A two-dimensional donor in a disc with a magnetic field and a flux line: hypervirial bounds

In effective atomic units, H = ½(−i∇ + A)² − 1/r acts in the 2D continuum region r < 6, with ψ = 0 at r = 6. The vector potential A_φ = 0.025r + 0.5/r describes a uniform field B = 0.05 and a line of 0.5 flux quanta at the centre. States go as e^(imφ). The wave function is regular at r = 0. Use moments of the density to locate E, the second level with m = −1, and its force on the wall at r = R = 6, meaning −∂E/∂R at fixed potential. Levels are counted within that sector.

Bounds, including intermediate ones, are rounded outwards (lower ones down, upper ones up). Gaps come from the printed numbers.

Here ½(m/r + A_φ)² = 0.125/r² − 0.0125 + 0.0003125r², so the kinetic energy has angular momentum 1/2. With r = 6x and e = 72E, u = √r × (radial function) obeys −u″ + Qu = eu, where Q = −12/x − 9/10 + (81/100)x². Let ∫u² dx = 1 and w = u′(1)². For g(0) = 0, the commutator with g∂ + ∂g gives ⟨Dg⟩ = g(1)w, where Dg = ½g‴ + 2(e − Q)g′ − Q′g. So
  g = x: w = 2e + 12⟨1/x⟩ + 9/5 − (81/25)⟨x²⟩
  g = x²: w = 4e⟨x⟩ + 36 + (18/5)⟨x⟩ − (243/50)⟨x³⟩
  g = x³: w = 6e⟨x²⟩ + 3 + 60⟨x⟩ + (27/5)⟨x²⟩ − (162/25)⟨x⁴⟩
  g = x⁴: w = 8e⟨x³⟩ + 12⟨x⟩ + 84⟨x²⟩ + (36/5)⟨x³⟩ − (81/10)⟨x⁵⟩
  g = x⁵: w = 10e⟨x⁴⟩ + 30⟨x²⟩ + 108⟨x³⟩ + 9⟨x⁴⟩ − (243/25)⟨x⁶⟩
  g = x⁶: w = 12e⟨x⁵⟩ + 60⟨x³⟩ + 132⟨x⁴⟩ + (54/5)⟨x⁵⟩ − (567/50)⟨x⁷⟩
  g = x⁷: w = 14e⟨x⁶⟩ + 105⟨x⁴⟩ + 156⟨x⁵⟩ + (63/5)⟨x⁶⟩ − (324/25)⟨x⁸⟩
  g = x⁸: w = 16e⟨x⁷⟩ + 168⟨x⁵⟩ + 180⟨x⁶⟩ + (72/5)⟨x⁷⟩ − (729/50)⟨x⁹⟩
If Dg > 0 inside and g(1) ≤ 0, the two sides have opposite signs, so no level has that e. Dg is linear in e, so checking two energies excludes all between. The windows below are placed knowing the levels, from local-energy bounds.

g = x − 41x² + 358x³ − 1374x⁴ + 2943x⁵ − 3825x⁶ + 3023x⁷ − 1343x⁸ + 258x⁹ has g(1) = 0 and
  x·Dg = e(2x − 164x² + 2148x³ − 10992x⁴ + 29430x⁵ − 45900x⁶ + 42322x⁷ − 21488x⁸ + 4644x⁹) + 12 − (2001/5)x + (24222/5)x² − (629901/25)x³ + (3932523/50)x⁴ − (4082946/25)x⁵ + (1078917/5)x⁶ − (4181004/25)x⁷ + (766683/10)x⁸ − (874962/25)x⁹ + (979047/50)x¹⁰ − (20898/5)x¹¹.
At e = −16 that is 12 − (2161/5)x + (37342/5)x² − (1489101/25)x³ + (12726123/50)x⁴ − (15854946/25)x⁵ + (4750917/5)x⁶ − (21109804/25)x⁷ + (4204763/10)x⁸ − (2732562/25)x⁹ + (979047/50)x¹⁰ − (20898/5)x¹¹, which stays above 0.21 on 0 < x < 1, coming closest near x = 0.33.
At e = −11 that is 12 − (2111/5)x + (33242/5)x² − (1220601/25)x³ + (9978123/50)x⁴ − (12176196/25)x⁵ + (3603417/5)x⁶ − (15819554/25)x⁷ + (3130363/10)x⁸ − (2152062/25)x⁹ + (979047/50)x¹⁰ − (20898/5)x¹¹, which stays above 0.35 on 0 < x < 1, coming closest near x = 0.58.
This excludes −16 ≤ e ≤ −11.

g = −3x² + 39x³ − 198x⁴ + 516x⁵ − 757x⁶ + 634x⁷ − 284x⁸ + 53x⁹ has g(1) = 0 and
  x·Dg = e(−12x² + 234x³ − 1584x⁴ + 5160x⁵ − 9084x⁶ + 8876x⁷ − 4544x⁸ + 954x⁹) + 9x − (234/5)x² − (4707/5)x³ + (444849/50)x⁴ − (724068/25)x⁵ + (223101/5)x⁶ − (869778/25)x⁷ + (765339/50)x⁸ − (183951/25)x⁹ + (103518/25)x¹⁰ − (4293/5)x¹¹.
At e = 14 that is 9x − (1074/5)x² + (11673/5)x³ − (663951/50)x⁴ + (1081932/25)x⁵ − (412779/5)x⁶ + (2236822/25)x⁷ − (2415461/50)x⁸ + (149949/25)x⁹ + (103518/25)x¹⁰ − (4293/5)x¹¹, which stays above 0.097x on 0 < x < 1, coming closest near x = 0.73.
At e = 18 that is 9x − (1314/5)x² + (16353/5)x³ − (980751/50)x⁴ + (1597932/25)x⁵ − (594459/5)x⁶ + (3124422/25)x⁷ − (3324261/50)x⁸ + (245349/25)x⁹ + (103518/25)x¹⁰ − (4293/5)x¹¹, which stays above 0.16x on 0 < x < 1, coming closest near x = 0.80.
This excludes 14 ≤ e ≤ 18.

Local-energy bounds show that the second level is the only one between e = −11 and 14, with the next Δ ≈ 44.6 higher. For each degree of g, linear programs extend chains of excluded windows inwards from those two values until the steps become small, each aimed part of the way to the known level and checked exactly. On what is left, any g with g(1) = 1 puts w between the extremes of Dg.
degree | new windows | e ≥ | e ≤ | gap/Δ | w ≥ | w ≤ | seconds
4 | 0 | −11 | 14 | 0.56 | – | – | 0.05
6 | 0 | −11 | 14 | 0.56 | – | – | 0.07
8 | 4 | −5 | 14 | 0.43 | 26 | 68 | 0.2
10 | 15 | −1.8 | 2.5 | 0.096 | 32.9 | 42.2 | 0.5
12 | 34 | −0.4 | 1.0 | 0.031 | 36.1 | 38.9 | 1
14 | 16 | −0.12 | 0.73 | 0.019 | 36.5 | 38.4 | 0.9
16 | 2 | −0.10 | 0.71 | 0.018 | 36.6 | 38.4 | 0.4
The best of these give −0.002 ≤ E ≤ 0.010, and the force w/(2R³) = w/432 lies between 0.0847 and 0.0889.

The eigenfunction has e ≈ 0.30, ⟨1/x⟩ ≈ 3.019, ⟨x⟩ ≈ 0.5506 and ⟨x²⟩ ≈ 0.3520 (uncertified), so the first relation reads w ≈ 0.60 + 36.23 + 1.80 − 1.14 ≈ 37.5.